A two-dimensional donor with Rashba coupling, in a Zeeman field

In effective atomic units, H = ½p² + 0.25(σ_xp_y − σ_yp_x) − 2σ_z − 1/r, with Pauli matrices σ. Enclose E, the lowest level with J_z = L_z + σ_z/2 = −1/2, in the 2D continuum.

Bounds are rounded outwards (lower ones down, upper ones up), and each ε up to which W ≥ 0 is proved is rounded down. Gaps and percentages come from the printed numbers.

Without the attraction, H₀ has the lowest band ½p² − √((0.25p_y)² + (0.25p_x)² + 2²). At its minimum the spin lies along the field, and the energy is E₀ = −2.

Absorbing the coupling into a matrix gauge field costs at most (0.0625 + 0.0625)/2, so the diamagnetic inequality gives E ≥ −2 − 0.0625 − 2 = −4.0625. Giving 0.48p² to the attraction puts its lowest level in this sector, n = 1/2, at −2/0.96. Then the band of H₀ − 0.48p² starts at −2. Together, E ≥ −4.0834. From above, the trial function e^(−λr) with n, m, spin = 1/2, 0, ↓ has ⟨H⟩ = 0.5λ² − 2λ + 2, and λ = 2 gives E ≤ 0.

To prove E ≥ ε, show that H − ε has no negative eigenvalue. For a share t of the kinetic energy, write H − ε = [t(p² + λ²)/2 − 1/r] + W. The bracket is diagonal in the Sturmians, which are Coulomb functions with the common exponent λ and ⟨1/r⟩ = 1. Its entries are tλn − 1, with n = radial nodes + |m| + ½, so only the first few are negative. If W ≥ 0, then W ≥ WP(PWP)⁻¹PW for any projector P (Aronszajn), and with P on a few Sturmians that leaves a finite matrix. For one function φ, with w = ⟨s, Wφ⟩ on each Sturmian s, the determinant changes sign, so that one negative eigenvalue is lifted, if ⟨φ, Wφ⟩ + Σw²/(tλn − 1) < 0. Sturmians left out of a table have w = 0.

Take t = 0.89, λ = 1.2 and ε = −2.65. Then the band of H₀ − 0.445p² starts at −2. That is at least ε + tλ²/2 = −2.0092, so W ≥ 0. For the single Sturmian φ with n, m, spin = 1/2, 0, ↓,
  Wφ = [0.066/r + 1.93 + 0.25(σ_xp_y − σ_yp_x) − 2σ_z]φ.
The table has each operator's element between s and φ at λ = 1. By scaling, w is their sum with the weights 1.93/1.2 ≈ 1.6083, 0.25 and −2/1.2 ≈ −1.6667, plus 0.066 for s = φ.
s (n, m, spin) | overlap | σ_xp_y − σ_yp_x | σ_z | w | tλn − 1 | w²/(tλn − 1)
1/2, 0, ↓ | 1/2 | 0 | −1/2 | 1.704 | −0.466 | −6.231
3/2, 0, ↓ | −1/2 | 0 | 1/2 | −1.638 | 0.602 | 4.457
3/2, −1, ↑ | 0 | −√2/2 | 0 | −0.1768 | 0.602 | 0.05192
The last column and ⟨φ, Wφ⟩ = 1.704 add up to −0.018 < 0. That lifts the bracket's only negative entry, so E ≥ −2.65.

Now P takes all Sturmians with n ≤ N. The upper bound is Rayleigh–Ritz's in the same shells, with its own λ, and both are checked in interval arithmetic.
N | functions | λ | t | lower | upper | gap/binding | seconds, given λ
1/2 | 1 | 1.2 | 0.89 | −2.65 | 0.0 | 11 | 0.009
3/2 | 3 | 0.8 | 0.93 | −2.298 | −2.2332 | 0.28 | 0.009
5/2 | 5 | 0.7 | 0.96 | −2.2375 | −2.23381 | 0.016 | 0.009
9/2 | 9 | 1 | 0.46 | −2.23457 | −2.234387 | 7.8e-4 | 0.009
13/2 | 13 | 1.2 | 0.32 | −2.2344353 | −2.2344293 | 2.6e-5 | 0.009
19/2 | 19 | 1.2 | 0.32 | −2.234430932 | −2.234430919 | 5.5e-8 | 0.009
The binding energy obeys 0.234430919 ≤ E₀ − E ≤ 0.234430932, and relative gaps use its lower end. The earlier lower bounds fall short of the best upper one by 780% (diamagnetic inequality), 789% (shared kinetic energy) and 177% (one-function projection).

Perturbation theory from −2 adds 2 at first order, and −0.0625 (|m| = 1) at second order. Its total, −0.06, is above the best upper bound by 928% of the binding energy.

At N = 13/2 and λ = 1.2, a small t leaves more Sturmians with tλn < 1, and a large t makes W ≥ 0 fail sooner:
t | 1/(tλ) | W ≥ 0 is proved up to ε = | lower
0.03 | 27.8 | −2.0216 | none found
0.08 | 10.4 | −2.0576 | none found
0.2 | 4.17 | −2.1440 | −2.234452
0.32 | 2.60 | −2.2304 | −2.2344353
0.64 | 1.30 | −2.4608 | −2.461

The best Ritz function's moments (uncertified), with the first trial's in brackets, are ⟨1/r⟩ ≈ 0.488 (4.00), ⟨r⟩ ≈ 2.83 (0.500), ⟨σ_xp_y − σ_yp_x⟩ ≈ −0.104 (0) and ⟨σ_z⟩ ≈ 0.989 (−1.00). The weights of abs(m) = 0 and 1 are 0.0056 and 0.9944.

Other levels, bounded the same way:
sector | level | lower | upper | level − E ≥ | ≤
J_z = 1/2 | 1 | −4.02705 | −4.02704 | −1.79262 | −1.79260
J_z = 3/2 | 1 | −2.22876 | −2.22874 | 0.00567 | 0.00570
J_z = −3/2 | 1 | −2.08268 | −2.08267 | 0.15175 | 0.15177

The sector's lowest level of H + gσ_z is concave in g, and its slope is the mean ⟨σ_z⟩. So the chords between lower bounds at ±g and E ≤ −2.234430919 enclose that mean.
g | lower at g | lower at −g | mean ≥ | ≤
0.6 | −1.649836688 | −2.830109453 | 0.974 | 0.993
0.06 | −2.175145798 | −2.293792216 | 0.9880 | 0.9894
0.006 | −2.228498778 | −2.240363845 | 0.98869 | 0.98883